A Delsarte–Yudin test of the vectors with 4 nonzero entries ±1 in 4 dimensions as a ground state of exp(−r²) on S³

N = 16 classical particles lie on the unit sphere in ℝ⁴, and r is the chord between two. The energy E sums exp(−r²) over all 120 pairs, and E₀ is its minimum. The candidate is the vectors in ℝ⁴ with 4 entries ±1 and any others 0, normalized.

Bounds are rounded outwards (lower ones down, upper ones up). Unlike other decimals, differences from a bound (also as percentages) use its printed value, and shares of the slack are rounded so that they add up.

A vector that shares j nonzero positions with a given one, i of them with the opposite sign, can be chosen in C(4, j) C(j, i) C(0, 4 − j) 2^(4 − j) ways, and the inner product is (j − 2i)/4.

With t = x·y = 1 − r²/2, a pair has f(t) = exp(2t − 2). The zonal polynomials of S³ are P₁ = t, P₂ = (4t² − 1)/3, P₃ = 2t³ − t, P₄ = (16t⁴ − 12t² + 1)/5, P₅ = (16t⁵ − 16t³ + 3t)/3, … Decimals are calculated from unrounded values, and then rounded.
t | partners n | f | P₂ | P₃ | P₄ | P₅
−1 | 1 | 0.0183156 | 1 | −1 | 1 | −1
−1/2 | 4 | 0.0497871 | 0 | 1/4 | −1/5 | 0
0 | 6 | 0.135335 | −1/3 | 0 | 1/5 | 0
1/2 | 4 | 0.367879 | 0 | −1/4 | −1/5 | 0
So E/N = ½ Σ n f = 1.2505. The candidate's structure factors S_k = 1 + Σ n P_k are S₁ = 0, S₂ = 0, S₃ = 0, S₄ = 8/5, S₅ = 0, so it's a 3-design. Any configuration's S_k are sums of squares, and for h = Σ c_k P_k,
2E/N = 16c₀ − h(1) + Σ n (f − h) + Σ_(k≥1) c_k S_k.
A bound needs h ≤ f and c₁, c₂, … ≥ 0.

Interpolating f at its own −1, −1/2, −1/2, 0, 0, 1/2, 1/2 gives Newton coefficients 0.0183156, 0.0629429, 0.0732626, 0.069782, 0.0424253, 0.0233697, 0.00964968, and h = 0.21516 + 0.37261 P₁ + 0.258454 P₂ + 0.109035 P₃ + 0.0323873 P₄ + 0.00709579 P₅ + 0.00105543 P₆. It proves E₀/N ≥ 1.2233, and misses the candidate by (c₄S₄ + c₆S₆)/2 ≈ 0.027.

In an ideal 4-design, the 15 partners would have Σt = −1, Σt² = 3, Σt³ = −1, Σt⁴ = 1. Radau quadrature puts them at −1 and the roots of 6t² + t − 1, with weights 0.5, 6.4, 8.1. The divided differences of f at −1, −1/2, −1/2, 1/3, 1/3 are
order 0: 0.0183156, 0.0497871, 0.0497871, 0.263597, 0.263597
order 1: 0.0629429, 0.0995741, 0.256572, 0.527194
order 2: 0.0732626, 0.188398, 0.324747
order 3: 0.0863512, 0.163619
order 4: 0.0579508
Newton's products expand as
t + 1 = 1 + P₁
(t + 1)(t + 1/2) = 3/4 + (3/2) P₁ + (3/4) P₂
(t + 1)(t + 1/2)² = 3/4 + (7/4) P₁ + (3/2) P₂ + (1/2) P₃
(t + 1)(t + 1/2)²(t − 1/3) = 3/16 + (2/3) P₁ + P₂ + (5/6) P₃ + (5/16) P₄
So h = 0.211835 + 0.362585 P₁ + 0.242425 P₂ + 0.0914679 P₃ + 0.0181096 P₄. The slack f − h = (t + 1)(t + 1/2)²(t − 1/3)² f⁽⁵⁾(ξ)/120 is nonnegative, like every derivative of f. Hence E₀/N ≥ (16c₀ − h(1))/2 ≈ (16 × 0.211835 − 0.92642)/2, and
1.2314 ≤ E₀/N ≤ 1.2505.

These bounds differ by 0.0191, which is 5.2% of the 0.364 saved over random positions. Of the slack, 10.8% comes from t = 0, 13.1% from t = 1/2 and 76.1% from S₄. The candidate is not a ground state: numerical descent reaches a verified E/N ≤ 1.2339, which is below the candidate's E/N by 0.0166, or 87% of the gap. So 1.2314 ≤ E₀/N ≤ 1.2339.

Lower degrees give 0.88 (degree 1, contacts at −0.067), 1.12 (degree 2, contacts at −1, 0.143) and 1.226 (degree 3, contacts at −0.584, 0.311).